An electron around a charged core in a ring with a magnetic field and a Robin wall: local-energy bounds

In effective atomic units, H = ½(−i∇ + A)² − 1/r acts in the 2D continuum region 1 < r < 2, with ψ = 0 at r = 1 and ∂ψ/∂r = 0.25ψ at r = 2. The vector potential A_φ = ½r describes a uniform field B = 1. States go as e^(imφ). Bound E, the lowest level with m = 0, from both sides. Levels are counted within that sector.

Bounds, including intermediate ones, are rounded outwards (lower ones down, upper ones up). Gaps and shortfalls come from the printed numbers.

Here ½(m/r + A_φ)² = 0.125r². Since −1/r + 0.125r² ≥ −0.875, and the lowest level without it is at least 0.6352, E ≥ −0.2398.

Put r = 1 + x and write the radial function as f(x). On 0 < x < 1,
  Hf = [−(4 + 4x)f″ − 4f′ − (7 − 3x − 3x² − x³)f]/(8 + 8x).
The boundary conditions are f(0) = 0 and f′(1) = (1/4)f(1). If f > 0 inside, E lies between the extremes of the local energy e = Hf/f (Barta). For e to stay finite, f needs f″(0) = −f′(0).

Degree 3 allows:
  f = x(22 − 11x + x²) = 22x − 11x² + x³,
  f′ = 22 − 22x + 3x²,
  f″ = −22 + 6x,
  (8 + 8x)·Hf = −2x + 107x² + 26x³ − 8x⁴ − 8x⁵ + x⁶,
  e = (−2 + 107x + 26x² − 8x³ − 8x⁴ + x⁵)/(176 + 88x − 80x² + 8x³).
Expand both polynomials in x^j(1 − x)^(5 − j):
j | numerator | denominator | ratio
0 | −2 | 176 | −0.011
1 | 97 | 968 | 0.100
2 | 434 | 2032 | 0.214
3 | 692 | 2056 | 0.337
4 | 472 | 1008 | 0.468
5 | 116 | 192 | 0.604
The denominators are positive, so f has no other zero and e is a weighted mean of the ratios. Rows 0 and 5, rounded outwards, prove −0.012 ≤ E ≤ 0.605.

Degree 6 does better:
  f = x(224 − 112x − 22x² + 37x³ − 13x⁴ + 2x⁵) = 224x − 112x² − 22x³ + 37x⁴ − 13x⁵ + 2x⁶,
  f′ = 224 − 224x − 66x² + 148x³ − 65x⁴ + 12x⁵,
  f″ = −224 − 132x + 444x² − 260x³ + 60x⁴,
  (8 + 8x)·Hf = 752x + 472x² − 838x³ + 623x⁴ − 264x⁵ + 36x⁶ + 4x⁷ − 7x⁸ + 2x⁹,
  e = (752 + 472x − 838x² + 623x³ − 264x⁴ + 36x⁵ + 4x⁶ − 7x⁷ + 2x⁸)/(1792 + 896x − 1072x² + 120x³ + 192x⁴ − 88x⁵ + 16x⁶).
Expand both polynomials in x^j(1 − x)^(8 − j):
j | numerator | denominator | ratio
0 | 752 | 1792 | 0.41964
1 | 6488 | 15232 | 0.42595
2 | 23522 | 55376 | 0.42477
3 | 47619 | 112856 | 0.42194
4 | 59441 | 141512 | 0.42004
5 | 47082 | 112152 | 0.41981
6 | 23156 | 55016 | 0.42090
7 | 6460 | 15312 | 0.42189
8 | 780 | 1856 | 0.42026
Rows 0 and 1 prove 0.41964 ≤ E ≤ 0.42595. Subdivision sharpens that to 0.41964 ≤ E ≤ 0.42366, with e least at x = 0.

The next level in the sector is Δ ≈ 9.73 higher. Polynomials fitted to flatten e about a numerical solution's energy, checked exactly, give:
degree | lower | upper | gap/Δ | seconds
5 | 0.412 | 0.429 | 0.0017 | 0.008
7 | 0.42077 | 0.42136 | 6.1e-5 | 0.01
9 | 0.421064 | 0.421086 | 2.3e-6 | 0.01
11 | 0.42107516 | 0.42107587 | 7.3e-8 | 0.02

At E ≈ 0.4211 the eigenfunction's series begins x − 0.5x² − 0.0987x³ + 0.174x⁴ − 0.0869x⁵, and f/224 begins x − 0.5x² − 0.0982x³ + 0.165x⁴ − 0.0580x⁵. The printed f of degree 6 has ⟨r⟩ ≈ 1.719, against 1.719 for the eigenfunction (both uncertified). Its bounds are 4.1e-4 Δ apart, while its mean energy is only 3.3e-9 Δ above E (from unrounded values). The comparison bound falls short of the best upper bound by 0.068 Δ (potential's minimum).

Local-energy bounds on the lowest level at five values of m:
m | lower | upper
1 | 1.0986 | 1.0987
0 | 0.4210 | 0.4211
−1 | 0.0986 | 0.0987
−2 | 0.1283 | 0.1284
−3 | 0.5018 | 0.5019
So E lies above the lowest levels of m = −1 and −2, and below every level of m = 1 and −3.